Weighted cluster bounds for the spinless t–V model on a two-dimensional net with triangles and four sites per cell at n = 1/2

Spinless fermions move on an infinite two-dimensional lattice with sites A, B, C and D in each cell. Each cell's bonds, with the far end's cell offset in brackets, are of five types:
  α: A–B, B–C
  β: A–D, C–D
  γ: B–D
  δ: A–A(0,1), C–C(1,1)
  ζ: A–D(0,1), D–C(1,1)
Coordination numbers are 5 for A, C and D, and 3 for B.

  H = Σ_bonds [−t T_ij + V q_i q_j],

with T_ij = c†_i c_j + h.c. and q_i = n_i − ½. Here t = 1 and V = 4. There are n = 1/2 fermions per site, or 2 per cell, and e is the ground-state energy per site. How well do clusters of 2 to 14 sites bound e from below?

Bounds are rounded outwards (lower ones down, upper ones up). Gaps and percentages come from the printed numbers.

Single bonds. First write H as a sum of two-site operators h.
  α, 2 per cell (1 = A, 2 = B): h = −T_12 + 4 q_1 q_2. With N = 0 to 2 fermions the lowest levels are 1, −2 and 1.
  β, 2 per cell (1 = A, 2 = D): the same h as α.
  γ, 1 per cell (1 = B, 2 = D): the same h as α.
  δ, 2 per cell (1 = A, 2 = A): the same h as α.
  ζ, 2 per cell (1 = A, 2 = D): the same h as α.
The minima add, so e ≥ [2 × (−2) + 2 × (−2) − 2 + 2 × (−2) + 2 × (−2)]/4 = −4.5000.

Upper bounds come from trial states. Uncorrelated sites, filled at random, have energy 0. A Hartree–Fock state in a doubled cell (densities that differ by up to 0.87 on equivalent sites) gives e ≤ −1.5269. Separate strips holding 8/9 of the bonds, in matrix-product states of bond dimension 50, give e ≤ −1.3426. A gap is the distance from a lower bound to −1.5269, relative to the energy 1.5269 gained over the uncorrelated sites.

Anderson's clusters. Averaging a ground state over the lattice's symmetries keeps its energy and gives equivalent terms equal means. The equivalent sites are A ~ C. So if a cluster operator h has the same total coefficient, for each type of term, as one cell of H − μ Σ q_i, then 4e = ⟨h⟩, which is at least the lowest level λ of h over all sectors of particle number. Each bound has its own best μ, and a cluster's means refer to a mixture of the lowest states of h with the right density. Several clusters (I, II, …) may share h, and then their λ add. In equal sharing, each of them counts once for every symmetric copy that it has per cell. The table gives the lower bound on e when each total is shared equally, and when the shares are optimized. Sites are named by position, so B10 is site B of cell (1,0).
row | sites | shape | bonds | largest sector | equal weights | optimized | gap | seconds
(a) | A00 B00 D00; A00 A01 D01 | triangle; triangle | 1α 1β 1γ; 1β 1δ 1ζ | 3 | −2.3360 | −2.2819 | 49% | <0.1
(b) | A00 A01 B01 D01 | two triangles | 1α 1β 1γ 1δ 1ζ | 6 | −2.1328 | −2.1130 | 38% | <0.1
(c) | A00 B00 C00 D00 C11 | three triangles | 2α 2β 1γ 1δ 1ζ | 10 | −1.9260 | −1.8695 | 22% | <0.1
(d) | A00 A01 B01 C01 D01 C12 | four triangles | 2α 2β 1γ 2δ 2ζ | 20 | −1.8560 | −1.8257 | 20% | <0.1
(e) | A00 B00 A01 B01 C01 D01 C12 | four triangles, one dangling site | 3α 2β 1γ 2δ 2ζ | 35 | −1.7601 | −1.7294 | 13% | 0.2
(f) | A00 A01 B01 C01 D01 D02 C12 | four triangles, one dangling site | 2α 2β 1γ 2δ 3ζ | 35 | −1.7637 | −1.7258 | 13% | 0.2
(g) | A00 B00 C00 D00 A01 B01 C01 D01 | five triangles | 4α 4β 2γ 1δ 1ζ | 70 | −2.0150 | −1.7419 | 14% | 0.4
(h) | A00 A01 B01 C01 D01 A02 D02 C12 | five triangles | 2α 3β 1γ 3δ 3ζ | 70 | −1.8410 | −1.6222 | 6.2% | 0.3
(i) | A00 B00 C00 D00 A01 B01 C01 D01 C12 | six triangles | 4α 4β 2γ 2δ 2ζ | 126 | −1.9512 | −1.7097 | 12% | 0.5
(j) | C00 D00 A10 A11 B11 C11 D11 D12 C22 | five triangles, one dangling site | 2α 3β 1γ 3δ 4ζ | 126 | −1.8279 | −1.6136 | 5.7% | 0.4
(k) | A00 B00 C00 D00 A01 B01 C01 D01 C11 C12 | seven triangles | 4α 4β 2γ 3δ 3ζ | 252 | −1.8264 | −1.7049 | 12% | 1
(l) | C00 D00 A10 A11 B11 C11 D11 A12 D12 C22 | six triangles | 2α 4β 1γ 4δ 4ζ | 252 | −1.8482 | −1.5961 | 4.5% | 0.5
(m) | A00 B00 C00 D00 A01 B01 C01 D01 A12 B12 C12 D12 | eight triangles | 6α 6β 3γ 2δ 2ζ | 924 | −2.0076 | −1.6958 | 11% | 2
(n) | A00 A01 B01 C01 D01 A11 A12 B12 C12 D12 D13 C23 | eight triangles, one dangling site | 4α 4β 2γ 4δ 5ζ | 924 | −1.6973 | −1.5963 | 4.5% | 3
(o) | A00 B00 C00 D00 A01 B01 C01 D01 A11 C11 A12 B12 C12 D12 | ten triangles | 6α 6β 3γ 4δ 4ζ | 3432 | −1.8108 | −1.6924 | 11% | 6
(p) | A00 A01 B01 C01 D01 D02 A11 A12 B12 C12 D12 A13 D13 C23 | nine triangles, one dangling site | 4α 5β 2γ 5δ 6ζ | 3432 | −1.7616 | −1.5844 | 3.8% | 21
With equal weights (g), (h), (i), (j), (k), (l), (m), (o) and (p) each lose to some smaller cluster. Optimized, (h) with 8 sites beats every equal-weight row. At equal size, optimized (j) beats (i), (l) beats (k) and (p) beats (o) despite having fewer bonds.

Number the sites as listed, from 1. Row (a) has bonds α 12, β 13, γ 23 in I and β 23, δ 12, ζ 13 in II. Its optimized weights, at μ = 1.72, round to
  h on I = −2 T_12 − 0.86 T_13 − T_23 + 8 q_1 q_2 + 2.34 q_1 q_3 + 4 q_2 q_3 − 1.26 q_1 − 1.72 q_2 − 0.38 q_3.
  h on II = −1.14 T_23 − 2 T_12 − 2 T_13 + 5.66 q_2 q_3 + 8 q_1 q_2 + 8 q_1 q_3 − 1.52 q_1 − 0.66 q_2 − 1.34 q_3.
With 0, 1, 2, … fermions the lowest levels are about 5.26, −4.204, −4.207, 1.90 on I; 7.17, −4.921, −4.922, 3.65 on II. The proved minima give e ≥ [−4.2074 − 4.9220]/4 ≥ −2.2824. A separate certificate, not shown, has less rounded coefficients, and its own minima over all particle numbers give −2.2819.

Row (b) has bonds α 23, β 24, γ 34, δ 12, ζ 14. Its optimized weights, at μ = 0, round to
  h = −2 T_23 − 2 T_24 − T_34 − 2 T_12 − 2 T_14 + 8 q_2 q_3 + 8 q_2 q_4 + 4 q_3 q_4 + 8 q_1 q_2 + 8 q_1 q_4 + 0.61 q_1 − 0.61 q_2.
The levels are about 9.00, −6.19, −8.452, −4.16, 9.00. The proved minimum gives e ≥ −8.4520/4 = −2.1130.

Row (c) has bonds α 12 23, β 14 34, γ 24, δ 35, ζ 45. Its optimized weights, at μ = −0.02, round to
  h = −0.7 T_12 − 1.3 T_23 − 1.01 T_14 − 0.99 T_34 − T_24 − 2 T_35 − 2 T_45 + 2.84 q_1 q_2 + 5.16 q_2 q_3 + 2.29 q_1 q_4 + 5.71 q_3 q_4 + 4 q_2 q_4 + 8 q_3 q_5 + 8 q_4 q_5 + 0.29 q_1 − 0.69 q_3 + 0.44 q_5 + 0.02 q_2 + 0.02 q_4.
The levels are about 8.96, −4.01, −7.482, −7.480, −2.64, 9.04. The proved minimum gives e ≥ −7.4822/4 ≥ −1.8706. A separate certificate with less rounded coefficients gives −1.8695.

Row (d) has bonds α 23 34, β 25 45, γ 35, δ 12 46, ζ 15 56. In its certificate, at μ = −0.2, h is the sum over rows of the coefficient times the average of the operators.
operators | equal share | mean at equal shares (uncertified) | optimized coefficient, rounded
q_i on A and C, total 0.4:
  q_1, q_6 | 1/2 | 0.21 | 0.69
  q_2, q_4 | 1/2 | −0.21 | −0.29
The terms that leave no choice add −2(T_23 + T_34)/2 − 2(T_25 + T_45)/2 − T_35 − 2(T_12 + T_46)/2 − 2(T_15 + T_56)/2 + 8(q_2 q_3 + q_3 q_4)/2 + 8(q_2 q_5 + q_4 q_5)/2 + 4 q_3 q_5 + 8(q_1 q_2 + q_4 q_6)/2 + 8(q_1 q_5 + q_5 q_6)/2 + 0.2 q_3 + 0.2 q_5.
The levels are about 8.60, −2.46, −6.38, −7.302, −5.28, −1.50, 9.40. The proved minimum gives e ≥ −7.3025/4 ≥ −1.8257. Equal weights let ⟨q_1⟩ exceed ⟨q_2⟩ by 0.42, and the optimum brings both to about 0.00.

Reweighting (d) gains 0.0303, or 9.2% of its gap at equal weights.

The gap 0.2988 of (d) splits among the terms of H by the difference of their uncertified means:
term | coefficient per site | mean in the bound | in the best trial state | part of the gap
T_ij on α bonds | −0.5 | 0.534 | 0.216 | 0.159
T_ij on β bonds | −0.5 | 0.171 | 0.050 | 0.061
T_ij on γ bonds | −0.25 | −0.020 | 0.353 | −0.093
T_ij on δ bonds | −0.5 | 0.506 | 0.205 | 0.151
T_ij on ζ bonds | −0.5 | 0.613 | 0.349 | 0.132
q_i q_j on α bonds | 2 | −0.174 | −0.194 | −0.040
q_i q_j on β bonds | 2 | 0.064 | 0.158 | 0.188
q_i q_j on γ bonds | 1 | −0.085 | −0.196 | −0.111
q_i q_j on δ bonds | 2 | −0.160 | −0.189 | −0.058
q_i q_j on ζ bonds | 2 | −0.146 | −0.191 | −0.090

Result: −1.5844 ≤ e ≤ −1.5269, a gap of 3.8%. The lower bound comes from row (p), by a separate certificate that is not shown.